26 free fermions in a polyomino of 13 squares

A B · ·
C D E ·
F G H I
J K L M

A to M are unit squares. Spinless fermions fill the lowest 26 levels λₙ of the continuum −∇² in their union, which has hard walls. Bound each level and the total energy. Which particle numbers close a shell?

Bounds, including those on the gaps between levels, are rounded outwards (lower ones down, upper ones up). Gaps and percentages come from the printed bounds.

With area 13, the Li–Yau bound on the sum is 2π×26²/13 ≥ 326.7. Cutting the region into rectangles, and freeing each side that isn't entirely wall, lowers every level. A rectangle's levels are π² times the sum of (half-waves/length)² along x and y:

piece | size | hard on | levels/π²
AB | 2×1 | left, right, top | (1/2)² + (1/2)² = 1/2; 1 + (1/2)² = 5/4; (1/2)² + (3/2)² = 5/2; (3/2)² + (1/2)² = 5/2; too high: 1 + (3/2)² = 13/4
CDEFGHJKL | 3×3 | left, bottom | (1/6)² + (1/6)² = 1/18; (1/6)² + (1/2)² = 5/18; (1/2)² + (1/6)² = 5/18; (1/2)² + (1/2)² = 1/2; (1/6)² + (5/6)² = 13/18; (5/6)² + (1/6)² = 13/18; (1/2)² + (5/6)² = 17/18; (5/6)² + (1/2)² = 17/18; (1/6)² + (7/6)² = 25/18; (5/6)² + (5/6)² = 25/18; (7/6)² + (1/6)² = 25/18; (1/2)² + (7/6)² = 29/18; (7/6)² + (1/2)² = 29/18; (5/6)² + (7/6)² = 37/18; (7/6)² + (5/6)² = 37/18; (1/6)² + (3/2)² = 41/18; (3/2)² + (1/6)² = 41/18; (1/2)² + (3/2)² = 5/2; (3/2)² + (1/2)² = 5/2; too high: (7/6)² + (7/6)² = 49/18
IM | 1×2 | right, bottom, top | (1/2)² + (1/2)² = 1/2; (1/2)² + 1 = 5/4; (1/2)² + (3/2)² = 5/2; (3/2)² + (1/2)² = 5/2; too high: (3/2)² + 1 = 13/4

Hard partitions raise every level:

piece | size | levels/π²
ABCD | 2×2 | (1/2)² + (1/2)² = 1/2; (1/2)² + 1 = 5/4; 1 + (1/2)² = 5/4; 1 + 1 = 2; (1/2)² + (3/2)² = 5/2; (3/2)² + (1/2)² = 5/2; 1 + (3/2)² = 13/4; (3/2)² + 1 = 13/4; too high: (1/2)² + 2² = 17/4
E | 1×1 | 1 + 1 = 2; too high: 1 + 2² = 5
FGHIJKLM | 4×2 | (1/4)² + (1/2)² = 5/16; (1/2)² + (1/2)² = 1/2; (3/4)² + (1/2)² = 13/16; (1/4)² + 1 = 17/16; (1/2)² + 1 = 5/4; 1 + (1/2)² = 5/4; (3/4)² + 1 = 25/16; (5/4)² + (1/2)² = 29/16; 1 + 1 = 2; (1/4)² + (3/2)² = 37/16; (1/2)² + (3/2)² = 5/2; (3/2)² + (1/2)² = 5/2; (5/4)² + 1 = 41/16; (3/4)² + (3/2)² = 45/16; 1 + (3/2)² = 13/4; (3/2)² + 1 = 13/4; (7/4)² + (1/2)² = 53/16; too high: (5/4)² + (3/2)² = 61/16

Crouzeix–Raviart levels μₙ on triangles of diameter at most h give 1/λₙ ≤ 1/μₙ + (0.1893h)² (Liu). This proves λ₃₀ ≥ 34.2, which lets the Lehmann–Goerisch method turn 29 piecewise polynomial Ritz functions into lower bounds. Level by level, there are four lower bounds and two upper ones:

n | ≥ cut | ≥ enclosing 4×4 box | ≥ Liu | ≥ Lehmann | ≤ Ritz | ≤ partitioned
1 | 0.54 | 1.23 | 1.76 | 1.77315 | 1.77316 | 3.09
2 | 2.74 | 3.08 | 3.58 | 3.59227 | 3.59229 | 4.94
3 | 2.74 | 3.08 | 4.62 | 4.63737 | 4.63739 | 4.94
4 | 4.93 | 4.93 | 6.06 | 6.08093 | 6.08094 | 8.02
5 | 4.93 | 6.16 | 7.33 | 7.35606 | 7.35608 | 10.49
6 | 4.93 | 6.16 | 8.78 | 8.82686 | 8.82687 | 12.34
7 | 7.12 | 8.01 | 9.94 | 10.00783 | 10.00785 | 12.34
8 | 7.12 | 8.01 | 11.13 | 11.19307 | 11.19308 | 12.34
9 | 9.32 | 10.48 | 12.22 | 12.28391 | 12.28392 | 12.34
10 | 9.32 | 10.48 | 12.90 | 12.97551 | 12.97553 | 15.43
11 | 12.33 | 11.10 | 14.05 | 14.13764 | 14.13767 | 17.89
12 | 12.33 | 12.33 | 16.03 | 16.12695 | 16.12697 | 19.74
13 | 13.70 | 12.33 | 17.08 | 17.22627 | 17.22630 | 19.74
14 | 13.70 | 15.42 | 17.13 | 17.27319 | 17.27321 | 19.74
15 | 13.70 | 15.42 | 19.60 | 19.73920 | 19.73921 | 22.83
16 | 15.90 | 16.03 | 19.63 | 19.83491 | 19.83498 | 24.68
17 | 15.90 | 16.03 | 20.75 | 20.92724 | 20.92726 | 24.68
18 | 20.28 | 17.88 | 23.53 | 23.82853 | 23.82869 | 24.68
19 | 20.28 | 17.88 | 23.92 | 24.13999 | 24.14020 | 24.68
20 | 22.48 | 19.73 | 24.04 | 24.31892 | 24.31906 | 25.30
21 | 22.48 | 20.97 | 24.15 | 24.41029 | 24.41037 | 27.76
22 | 24.67 | 20.97 | 27.22 | 27.49905 | 27.49969 | 32.08
23 | 24.67 | 22.82 | 27.36 | 27.66501 | 27.66550 | 32.08
24 | 24.67 | 22.82 | 29.02 | 29.41672 | 29.41761 | 32.08
25 | 24.67 | 24.67 | 29.06 | 29.43397 | 29.43463 | 32.08
26 | 24.67 | 24.67 | 31.47 | 31.89344 | 31.89598 | 32.70

Below, bracketing sums the cut and partitioned columns, and the finer Liu row and the last row sum theirs. The other rows are separate runs. Rows with a polynomial degree use Lehmann–Goerisch and Ritz, on meshes that are plain or graded towards the re-entrant corners. Liu's totals are compared with the last upper bound.

method | size | total ≥ | total ≤ | gap/upper | time
bracketing | 3 and 3 pieces | 360 | 510 | 29% | –
Liu, h = 0.35 | 592 edges | 390.1 | – | 13% | 0.1 s
Liu, h = 0.088 | 9856 edges | 442.3 | – | 0.96% | 2.5 s
degree 2 | 177 functions | no bound, as Ritz value 29 is 35.98 | 466.1 | – | 20 ms
degree 3 | 421 functions | 435 | 448 | 2.9% | 70 ms
degree 3, graded | 625 functions | 437.5 | 447.5 | 2.2% | 0.1 s
degree 5, graded | 2381 functions | 446.5982 | 446.6045 | 0.0014% | 0.3 s

With λ₂₇ ≥ 32.21641, the lower bounds' mean spacing is 1.17. The widest proved gaps follow 21 particles (at least 3.08, or 2.6 spacings), 17 particles (at least 2.90, or 2.5 spacings) and 14 particles (at least 2.46, or 2.1 spacings). Even the narrowest, after 24 particles, is at least 0.016, so all 26 levels are simple.